Ground-state bootstrap of two planar rotors with ferromagnetic coupling

The angles φⱼ have period 2π, and nⱼ = −i ∂/∂φⱼ has no cut-off. H = n₁² + 2n₂² + V, with
  V = −6 cos φ₁ − 6 cos φ₂ − cos(φ₁ − φ₂).
Bound the ground energy E₀ on both sides.

Bounds, including derived ones, are rounded outwards (lower ones down, upper ones up). Gaps and growth factors come from the printed numbers.

The ground state is invariant under (φ₁, φ₂) → (−φ₁, −φ₂). For an angle θ, write i[H, θ] = 2κm with [θ, m] = i, and V′ = i[m, V]. The stationarity of m sin tθ is the recursion 2κt⟨m cos tθ m⟩ = ⟨V′ sin tθ⟩ − ½κt³⟨cos tθ⟩. For instance, at t = 1:
  θ = φ₁: κ = 1, m = n₁, V′ = 6 sin φ₁ + sin(φ₁ − φ₂)
    ⟨m cos θ m⟩ = 1.5 − 0.25⟨cos φ₁⟩ + 0.25⟨cos φ₂⟩ − 1.5⟨cos 2φ₁⟩ − 0.25⟨cos(2φ₁ − φ₂)⟩
  θ = φ₁ − φ₂: κ = 3, m = (n₁ − 2n₂)/3, V′ = 2 sin φ₁ − 4 sin φ₂ + sin(φ₁ − φ₂)
    ⟨m cos θ m⟩ = (1 + 4⟨cos φ₁⟩ + 2⟨cos φ₂⟩ − 3⟨cos(φ₁ − φ₂)⟩ − 2⟨cos(2φ₁ − φ₂)⟩ − 4⟨cos(φ₁ − 2φ₂)⟩ − ⟨cos(2φ₁ − 2φ₂)⟩)/12
  θ = φ₂: κ = 2, m = n₂, V′ = 6 sin φ₂ − sin(φ₁ − φ₂)
    ⟨m cos θ m⟩ = 0.75 + 0.125⟨cos φ₁⟩ − 0.25⟨cos φ₂⟩ − 0.75⟨cos 2φ₂⟩ − 0.125⟨cos(φ₁ − 2φ₂)⟩

For a real periodic F, H is the local energy ε = (H exp F)/exp F plus a positive form in the operators ∂ⱼ − ∂ⱼF. Take
  F = 1.6 cos φ₁ + 1.1 cos φ₂ + 0.1 cos(φ₁ − φ₂)
  ∂₁F = −1.6 sin φ₁ − 0.1 sin(φ₁ − φ₂)
  ∂₂F = −1.1 sin φ₂ + 0.1 sin(φ₁ − φ₂)
  ε = −2.505 − 4.62 cos φ₁ − 3.96 cos φ₂ + 1.28 cos 2φ₁ − 0.7 cos(φ₁ − φ₂) + 1.21 cos 2φ₂ + 0.16 cos(2φ₁ − φ₂) + 0.22 cos(φ₁ − 2φ₂) + 0.015 cos(2φ₁ − 2φ₂)
A sum of squares proves ε ≥ −9.08, so E₀ ≥ −9.08. With more harmonics,
  F = 2.1 cos φ₁ + 1.42 cos φ₂ − 0.11 cos 2φ₁ + 0.12 cos(φ₁ − φ₂) − 0.07 cos 2φ₂ − 0.01 cos(φ₁ − 2φ₂)
  ε = −4.28725 − 3.7844 cos φ₁ − 3.0084 cos φ₂ + 1.765 cos 2φ₁ + 0.06 cos(φ₁ + φ₂) − 0.5832 cos(φ₁ − φ₂) + 1.4774 cos 2φ₂ − 0.462 cos 3φ₁ + 0.252 cos(2φ₁ − φ₂) − 0.0022 cos(φ₁ + 2φ₂) + 0.2508 cos(φ₁ − 2φ₂) − 0.3976 cos 3φ₂ + 0.0242 cos 4φ₁ − 0.0264 cos(3φ₁ − φ₂) + 0.0006 cos(2φ₁ − 2φ₂) − 0.0904 cos(φ₁ − 3φ₂) + 0.0196 cos 4φ₂ + 0.0022 cos(3φ₁ − 2φ₂) − 0.006 cos(2φ₁ − 3φ₂) + 0.0056 cos(φ₁ − 4φ₂) + 0.00045 cos(2φ₁ − 4φ₂)
Now ε ≥ −8.82, so E₀ ≥ −8.82.

At level L, an operator O combines products of up to L of V's exponentials, and of up to L − 1 with one nⱼ. Every state has ⟨O†O⟩ ≥ 0, and the ground state is stationary and has ⟨O†[H, O]⟩ ≥ 0 too. The least and greatest ⟨H⟩ that they allow bound E₀, by exactly checked semidefinite duals. The gap is from the lower bound to the best trial energy, relative to the zero-point energy, E₀ − min V ≈ 4.29.

L | operators | lower, from ⟨O†O⟩ alone | lower | upper | gap | seconds
1 | 9 | −9.07 | −9.01 | none | 0.069 | 0.07
2 | 33 | −8.735 | −8.7190 | −7.96 | 0.0011 | 0.4
3 | 75 | −8.7180 | −8.71447 | −8.674 | 2.6×10⁻⁵ | 5
4 | 135 | −8.7154 | −8.7143658 | −8.698 | 1.7×10⁻⁶ | 38

Trial states give E₀ ≤ −8.7066 (a product state) and E₀ ≤ −8.7143585 (all |nⱼ| ≤ 15). With constraints left out at level 2:

restriction | lower | distance from the best trial energy grows by
no exponential multiplies an nⱼ | −8.776 | ×13
only multiples of one term's angle | −8.7191 | ×1.0
⟨O†[H, O]⟩ ≥ 0 only at level 1, stationarity kept | −8.734 | ×4.2
no product of two exponentials | −8.744 | ×6.4
no new operator uses φ₁ − φ₂ | −8.7193 | ×1.1

The constraints bound other means too. The last two columns are uncertified.

mean of | certified at level 2, with ⟨H⟩ ≤ the trial energy | an optimum of ⟨O†O⟩ ≥ 0 at level 1 | product state
cos(φ₁ − φ₂) | [0.7117, 0.7149] | 0.72 | 0.70
cos φ₁ | [0.8624, 0.8639] | 0.86 | 0.86
cos φ₂ | [0.8060, 0.8094] | 0.81 | 0.81
n₁² | [0.8506, 0.8567] | 0.74 | 0.86
n₁n₂ | [−0.0447, −0.0427] | −0.037 | 0 within 10⁻⁴
n₂² | [0.580, 0.592] | 0.48 | 0.58

O = −sin φ₁ − 0.1 sin φ₂ has zero mean, ⟨O[H, O]⟩ ≤ 0.794 and ⟨O²⟩ ≥ 0.226, so E₁ − E₀ ≤ 3.514 (diagonalization gives 3.367). The harmonic approximation min V + ½Σω, with min V ≈ −13 and ω ≈ 3.67, 5.34, gives −8.495, which is provably too high.